Heisenberg square-lattice fragment of seven spins with a mode that stretches one bond and shortens another

With Pauli matrices X, Y, Z, and no cut-off on the quanta, whose energy is the unit,
H = h + a†a + gV(a + a†), g = 0.3,
h = 0.5(X₁ + X₂ + X₃ + X₄ + X₅ + X₆ + X₇) + X₁X₂ + Y₁Y₂ + Z₁Z₂ + X₂X₃ + Y₂Y₃ + Z₂Z₃ + X₃X₄ + Y₃Y₄ + Z₃Z₄ + X₄X₅ + Y₄Y₅ + Z₄Z₅ + X₄X₇ + Y₄Y₇ + Z₄Z₇ + X₅X₆ + Y₅Y₆ + Z₅Z₆ + X₆X₇ + Y₆Y₇ + Z₆Z₇,
V = −X₅X₆ − Y₅Y₆ − Z₅Z₆ + X₆X₇ + Y₆Y₇ + Z₆Z₇.
Enclose the lowest energy E.

Bounds are rounded outwards (lower ones down, upper ones up). Gaps come from the printed numbers.

h has the lowest level −13.081. With |A|² = A†A, dropping |a + gV|² leaves h − 0.09V² ≥ −14.156, where
V² = 6 − 2(X₅X₆ + Y₅Y₆ + Z₅Z₆ + X₅X₇ + Y₅Y₇ + Z₅Z₇ + X₆X₇ + Y₆Y₇ + Z₆Z₇).
The bound ignores the commutators
C = [h, V] = 2i(X₄Y₅Z₆ − X₄Z₅Y₆ − Y₄X₅Z₆ + Y₄Z₅X₆ + Z₄X₅Y₆ − Z₄Y₅X₆ + X₄Y₆Z₇ − X₄Z₆Y₇ − Y₄X₆Z₇ + Y₄Z₆X₇ + Z₄X₆Y₇ − Z₄Y₆X₇) − 4i(X₅Y₆Z₇ − X₅Z₆Y₇ − Y₅X₆Z₇ + Y₅Z₆X₇ + Z₅X₆Y₇ − Z₅Y₆X₇),
D = [V, C] = −8(X₄X₅ + Y₄Y₅ + Z₄Z₅ + X₄X₇ + Y₄Y₇ + Z₄Z₇) + 16(X₄X₆ + Y₄Y₆ + Z₄Z₆ − X₅X₆ − Y₅Y₆ − Z₅Z₆ − X₆X₇ − Y₆Y₇ − Z₆Z₇) + 32(X₅X₇ + Y₅Y₇ + Z₅Z₇) + 4(X₄X₅Y₆Y₇ + X₄X₅Z₆Z₇ + X₄Y₅Y₆X₇ + X₄Z₅Z₆X₇ + Y₄X₅X₆Y₇ + Y₄Y₅X₆X₇ + Y₄Y₅Z₆Z₇ + Y₄Z₅Z₆Y₇ + Z₄X₅X₆Z₇ + Z₄Y₅Y₆Z₇ + Z₄Z₅X₆X₇ + Z₄Z₅Y₆Y₇) − 8(X₄Y₅X₆Y₇ + X₄Z₅X₆Z₇ + Y₄X₅Y₆X₇ + Y₄Z₅Y₆Z₇ + Z₄X₅Z₆X₇ + Z₄Y₅Z₆Y₇),
C†C = 144 − 40(X₄X₅ + Y₄Y₅ + Z₄Z₅ + X₄X₇ + Y₄Y₇ + Z₄Z₇ + X₅X₆ + Y₅Y₆ + Z₅Z₆ + X₆X₇ + Y₆Y₇ + Z₆Z₇) − 16(X₄X₆ + Y₄Y₆ + Z₄Z₆) − 48(X₅X₇ + Y₅Y₇ + Z₅Z₇) + 80(X₄X₅X₆X₇ + Y₄Y₅Y₆Y₇ + Z₄Z₅Z₆Z₇) + 24(X₄X₅Y₆Y₇ + X₄X₅Z₆Z₇ + X₄Y₅Y₆X₇ + X₄Z₅Z₆X₇ + Y₄X₅X₆Y₇ + Y₄Y₅X₆X₇ + Y₄Y₅Z₆Z₇ + Y₄Z₅Z₆Y₇ + Z₄X₅X₆Z₇ + Z₄Y₅Y₆Z₇ + Z₄Z₅X₆X₇ + Z₄Z₅Y₆Y₇) + 32(X₄Y₅X₆Y₇ + X₄Z₅X₆Z₇ + Y₄X₅Y₆X₇ + Y₄Z₅Y₆Z₇ + Z₄X₅Z₆X₇ + Z₄Y₅Z₆Y₇).

Eigenstates have ⟨[H, Va]⟩ = ⟨(C − V)a − gV²⟩ = 0. Adding cg times this and its adjoint turns the square into |a + g(1 − c)V − gcC|², and leaves h − g²[(1 + c²)V² − c(1 − c)D + c²C†C]. Its lowest level, a lower bound on E for any c, is at least −13.750 at c = 0.03, −13.559 at 0.05, −13.353 at 0.1, −13.540 at 0.15 and −14.134 at 0.2 (near the best of eleven values tried, 60 ms in all). For c = 0.1 the operator is
h − 0.0909V² + 0.0081D − 0.0009C†C = −0.675 + 0.5(X₁ + X₂ + X₃ + X₄ + X₅ + X₆ + X₇) + X₁X₂ + Y₁Y₂ + Z₁Z₂ + X₂X₃ + Y₂Y₃ + Z₂Z₃ + X₃X₄ + Y₃Y₄ + Z₃Z₄ + 0.9712(X₄X₅ + Y₄Y₅ + Z₄Z₅ + X₄X₇ + Y₄Y₇ + Z₄Z₇) + 0.144(X₄X₆ + Y₄Y₆ + Z₄Z₆) + 1.0882(X₅X₆ + Y₅Y₆ + Z₅Z₆ + X₆X₇ + Y₆Y₇ + Z₆Z₇) + 0.4842(X₅X₇ + Y₅Y₇ + Z₅Z₇) − 0.072(X₄X₅X₆X₇ + Y₄Y₅Y₆Y₇ + Z₄Z₅Z₆Z₇) + 0.0108(X₄X₅Y₆Y₇ + X₄X₅Z₆Z₇ + X₄Y₅Y₆X₇ + X₄Z₅Z₆X₇ + Y₄X₅X₆Y₇ + Y₄Y₅X₆X₇ + Y₄Y₅Z₆Z₇ + Y₄Z₅Z₆Y₇ + Z₄X₅X₆Z₇ + Z₄Y₅Y₆Z₇ + Z₄Z₅X₆X₇ + Z₄Z₅Y₆Y₇) − 0.0936(X₄Y₅X₆Y₇ + X₄Z₅X₆Z₇ + Y₄X₅Y₆X₇ + Y₄Z₅Y₆Z₇ + Z₄X₅Z₆X₇ + Z₄Y₅Z₆Y₇).

The adiabatic bound works with the coordinate q = (a + a†)/2 instead. The zero-point energy of an oscillator of frequency κ gives a†a ≥ (1 − κ²)q² − (1 − κ)/2, and what is left can be minimized at each q. The lowest level of h + 0.6qV is concave in q, so it lies above its chords, and its slope is at most 2.1 in size. At q = 0, ±0.2, …, ±1.4 it is at least −13.082, −13.106, −13.177, −13.293, −13.449, −13.641, −13.865, −14.115. With κ = 0.65 the worst piece is −12.945 − 0.58q + 0.5775q² − 0.175, at q ≈ 0.502, so E ≥ −13.266. A finer and wider grid gives −13.260 at κ = 0.65, and a coherent state at q = 0 gives E ≤ −13.081.

Ritz gives −13.210 with 1 quantum, −13.2283 with 2 and −13.232315 with 4. From below, E ≥ x if every 128×128 pivot Fₙ = h + n − x − (n + 1)g²VFₙ₊₁⁻¹V is positive, where a completed square shows Fₙ ≥ n/2 for large n. With that and Ritz at 20 quanta, E is in [−13.2323882, −13.2323881] (0.4 s). Relative to the shift from h's level (≈ 0.151) the gaps are 612% (square), 80% (commutator) and 18% (adiabatic).

uncertified means | h | V² | D | C†C
lowest level at c = 0 | −13.08 | 11.95 | 177.59 | 689.81
at c = 0.1 | −13.08 | 11.94 | 175.06 | 676.07
Ritz state, with ⟨a†a⟩ ≈ 0.051 | −12.93 | 11.94 | 169.43 | 683.57

As g varies, with the lower bounds on the left:
g | square | commutator (c) | adiabatic (κ) | E | coherent state
0.075 | −13.149 | −13.098 (0.1) | −13.092 (0.98) | [−13.090, −13.089] | −13.081
0.15 | −13.350 | −13.149 (0.1) | −13.122 (0.92) | [−13.116, −13.115] | −13.081
0.225 | −13.686 | −13.234 (0.1) | −13.174 (0.82) | [−13.161, −13.160] | −13.081
0.3 | −14.156 | −13.353 (0.1) | −13.260 (0.65) | [−13.233, −13.232] | −13.081
0.45 | −15.501 | −13.705 (0.1) | −13.700 (0.2) | [−13.535, −13.534] | −13.250
0.6 | −17.386 | −15.040 (0.05) | −15.055 (0.05) | [−14.628, −14.627] | −14.570